XY tree of six spins with a mode that reaches one spin

With Pauli matrices X, Y, Z, and no cut-off on the quanta, whose energy is the unit,
H = h + a†a + gV(a + a†), g = 1.5,
h = 0.5(X₁ + X₂ + X₃ + X₄ + X₅ + X₆) − 0.5(X₁X₂ + Y₁Y₂ + X₂X₃ + Y₂Y₃ + X₂X₆ + Y₂Y₆ + X₃X₄ + Y₃Y₄ + X₃X₅ + Y₃Y₅),
V = Z₁.
Enclose the lowest energy E.

Bounds are rounded outwards (lower ones down, upper ones up). Gaps come from the printed numbers.

h has the lowest level −5.797. With |A|² = A†A, dropping |a + gV|² leaves h − 2.25V² ≥ −8.047, where
V² = 1.
The bound ignores the commutators
C = [h, V] = −iY₁ − i(X₁Y₂ − Y₁X₂),
D = [V, C] = −2X₁ + 2(X₁X₂ + Y₁Y₂),
C†C = 3 − 2X₂ − 2Z₁Z₂.

Eigenstates have ⟨[H, Va]⟩ = ⟨(C − V)a − gV²⟩ = 0. Adding cg times this and its adjoint turns the square into |a + g(1 − c)V − gcC|², and leaves h − g²[(1 + c²)V² − c(1 − c)D + c²C†C]. Its lowest level, a lower bound on E for any c, is at least −7.778 at c = 0.03, −7.625 at 0.05, −7.333 at 0.1, −7.460 at 0.15 and −8.009 at 0.2 (near the best of eleven values tried, 30 ms in all). For c = 0.1 the operator is
h − 2.2725V² + 0.2025D − 0.0225C†C = −2.34 + 0.095X₁ + 0.545X₂ + 0.5(X₃ + X₄ + X₅ + X₆) − 0.095(X₁X₂ + Y₁Y₂) + 0.045Z₁Z₂ − 0.5(X₂X₃ + Y₂Y₃ + X₂X₆ + Y₂Y₆ + X₃X₄ + Y₃Y₄ + X₃X₅ + Y₃Y₅).

The adiabatic bound works with the coordinate q = (a + a†)/2 instead. The zero-point energy of an oscillator of frequency κ gives a†a ≥ (1 − κ²)q² − (1 − κ)/2, and what is left can be minimized at each q. The lowest level of h + 3qV is concave in q, so it lies above its chords, and its slope is at most 3 in size. At q = 0, ±0.25, …, ±1.75 it is at least −5.797, −6.045, −6.593, −7.249, −7.945, −8.661, −9.388, −10.121. With κ = 0.1 the worst piece is −5.026 − 2.908q + 0.99q² − 0.45, at q ≈ 1.469, so E ≥ −7.612. A finer and wider grid gives −7.611 at κ = 0.1, and a coherent state at q = 1.4375 gives E ≤ −7.138.

Ritz gives −6.410 with 1 quantum, −6.721 with 2, −7.054 with 4 and −7.1697 with 8. From below, E ≥ x if every 64×64 pivot Fₙ = h + n − x − (n + 1)g²VFₙ₊₁⁻¹V is positive, where a completed square shows Fₙ ≥ n/2 for large n. With that and Ritz at 26 quanta, E is in [−7.1715423, −7.1715422] (0.2 s). Relative to the shift from h's level (≈ 1.37) the gaps are 64% (square), 12% (commutator) and 32% (adiabatic).

uncertified means | h | D | C†C
lowest level at c = 0 | −5.80 | 4.35 | 5.31
at c = 0.1 | −5.77 | 4.05 | 5.03
Ritz state, with ⟨a†a⟩ ≈ 1.9 | −5.07 | 1.27 | 4.96

As g varies, with the lower bounds on the left:
g | square | commutator (c) | adiabatic (κ) | E | coherent state
0.375 | −5.938 | −5.876 (0.2) | −5.872 (0.85) | [−5.845, −5.844] | −5.796
0.75 | −6.360 | −6.114 (0.2) | −6.126 (0.5) | [−6.009, −6.008] | −5.802
1.125 | −7.063 | −6.519 (0.2) | −6.693 (0.2) | [−6.388, −6.387] | −6.248
1.5 | −8.047 | −7.333 (0.1) | −7.611 (0.1) | [−7.172, −7.171] | −7.138
2.25 | −10.860 | −9.935 (0.05) | −10.370 (0.05) | [−9.885, −9.884] | −9.880
3 | −14.797 | −13.855 (0.03) | −14.292 (0.05) | [−13.796, −13.795] | −13.794